Anisotropic chiral Rabi model with a cross-Kerr term: which of two sectors lies lower

A doublet (σz = ±1, σ₊ = σ₋† = |↑⟩⟨↓|) couples to untruncated oscillators a and b. In units of a's quantum,
H = a†a + 0.75b†b + 0.25σz + 0.25a†a b†b + 0.2(aσ₊ + a†σ₋) + (b†σ₊ + bσ₋).
E₁ is the lowest energy among the states that H connects to |0,0,↓⟩ (no quanta in a, none in b), and E₂ the same for |0,1,↓⟩. Enclose E₂ − E₁.

Bounds are rounded outwards (lower ones down, upper ones up), and pivots are rounded down. Gaps come from the printed numbers.

First sector. aσ₊ annihilates |0,0,↓⟩, and b†σ₊ and a†σ₋ alternately generate |0,0,↓⟩, |0,1,↑⟩, |1,1,↓⟩, |1,2,↑⟩, |2,2,↓⟩, …. In this chain d(n) = ⟨n|H|n⟩ and β(n) = ⟨n−1|H|n⟩², counting sites from 0.
|j,j,↓⟩: d(2j) = j + 0.75j − 0.25 + 0.25j² = 0.25j² + 1.75j − 0.25, β(2j) = 0.04j.
|j,j+1,↑⟩: d(2j+1) = j + 0.75(j+1) + 0.25 + 0.25j(j+1) = 0.25j² + 2j + 1, β(2j+1) = j+1.
Thus d = −0.25, 1, 1.75, 3.25, 4.25, 6, 7.25, 9.25, … and β = 0, 1, 0.04, 2, 0.08, 3, 0.12, 4, ….

Second sector. aσ₊ annihilates |0,1,↓⟩, and b†σ₊ and a†σ₋ alternately generate |0,1,↓⟩, |0,2,↑⟩, |1,2,↓⟩, |1,3,↑⟩, |2,3,↓⟩, ….
|j,j+1,↓⟩: d(2j) = j + 0.75(j+1) − 0.25 + 0.25j(j+1) = 0.25j² + 2j + 0.5, β(2j) = 0.04j.
|j,j+2,↑⟩: d(2j+1) = j + 0.75(j+2) + 0.25 + 0.25j(j+2) = 0.25j² + 2.25j + 1.75, β(2j+1) = j+2.
Thus d = 0.5, 1.75, 2.75, 4.25, 5.5, 7.25, 8.75, 10.75, … and β = 0, 2, 0.04, 3, 0.08, 4, 0.12, 5, ….

In the first sector, ψ = (20, −11, 1) has Σψ² = 522 and Σdψ² = −100 + 121 + 1.75 = 22.75, and the links subtract 2(220√1 + 11√0.04) ≥ 444.4, so ⟨H⟩ ≤ (22.75 − 444.4)/522 ≤ −0.807. For any weight q > 0, a link can lower the energy by at most qψ(n)² + (β/q)ψ(n−1)², by a completed square. So H ≥ diag R, with R(n) = d(n) − q(n) − β(n+1)/q(n+1) and q(0) = 0. In the second sector, q(2j) = 1.25j and q(2j+1) = 1.25(j+2) give
R(2j) = 0.25j² + 2j + 0.5 − 1.25j − 0.8 = 0.25j² + 0.75j − 0.3,
R(2j+1) = 0.25j² + 2.25j + 1.75 − 1.25(j+2) − 0.032 = 0.25j² + j − 0.782.
Beyond site 3, R(n) ≥ R(4) = 2.2 ≥ x = −0.427, so there the pivots of H − x, eliminated inwards by p(n) = d(n) − x − β(n+1)/p(n+1), are at least q(n). From q(4) = 2.5, rounding down:
p(3): 4.677 − 0.08/2.5 → 4.645
p(2): 3.177 − 3/4.645 → 2.531
p(1): 2.177 − 0.04/2.531 → 2.161
p(0): 0.927 − 2/2.161 → 0.001
All are positive, so E₂ ≥ −0.427 > −0.807 ≥ E₁.

Conversely, for E₂, ψ = (20, −13, 1) has Σψ² = 570 and Σdψ² = 200 + 295.75 + 2.75 = 498.5, and the links subtract 2(260√2 + 13√0.04) ≥ 740.59, so ⟨H⟩ ≤ (498.5 − 740.59)/570 ≤ −0.424. For E₁, q(2j) = 2j and q(2j+1) = 2(j+1) give
R(2j) = 0.25j² + 1.75j − 0.25 − 2j − 0.5 = 0.25j² − 0.25j − 0.75,
R(2j+1) = 0.25j² + 2j + 1 − 2(j+1) − 0.02 = 0.25j² − 1.02.
Beyond site 3, R(n) ≥ R(4) = −0.25 ≥ x = −0.81, and from q(4) = 4:
p(3): 4.06 − 0.08/4 → 4.04
p(2): 2.56 − 2/4.04 → 2.064
p(1): 1.81 − 0.04/2.064 → 1.79
p(0): 0.56 − 1/1.79 → 0.001
Hence 0.38 ≤ E₂ − E₁ ≤ −0.424 + 0.81 = 0.386.

With more digits, and the two gaps' sum relative to the splitting of about 0.383:
last site kept | E₁ | E₂ | both gaps/splitting | decided | time
1 | [−0.8090, −0.8042] | [−0.4308, −0.4211] | 0.038 | yes | 7 ms
2 | [−0.80885, −0.80794] | [−0.4262, −0.4249] | 0.0058 | yes | 7 ms
3 | [−0.8088315, −0.8088260] | [−0.4258915, −0.4258831] | 3.6e-5 | yes | 7 ms
So 0.382934 ≤ E₂ − E₁ ≤ 0.382949 from the last row, against 0.75 without the coupling. The last row's upper states have ⟨a†a⟩ ≈ 0.00249, ⟨b†b⟩ ≈ 0.240 and ⟨σz⟩ ≈ −0.525, against ⟨a†a⟩ ≈ 0.00212, ⟨b†b⟩ ≈ 1.30 and ⟨σz⟩ ≈ −0.401 (uncertified).

With the couplings scaled by λ:
λ | E₂ − E₁
0.25 | [0.705, 0.706]
0.5 | [0.606, 0.607]
0.75 | [0.494, 0.495]
1 | [0.382, 0.383]
1.25 | [0.272, 0.273]
1.5 | [0.164, 0.165]
2 | [−0.0459, −0.0458]
Both levels are continuous in λ, so they cross between λ = 1.5 and 2.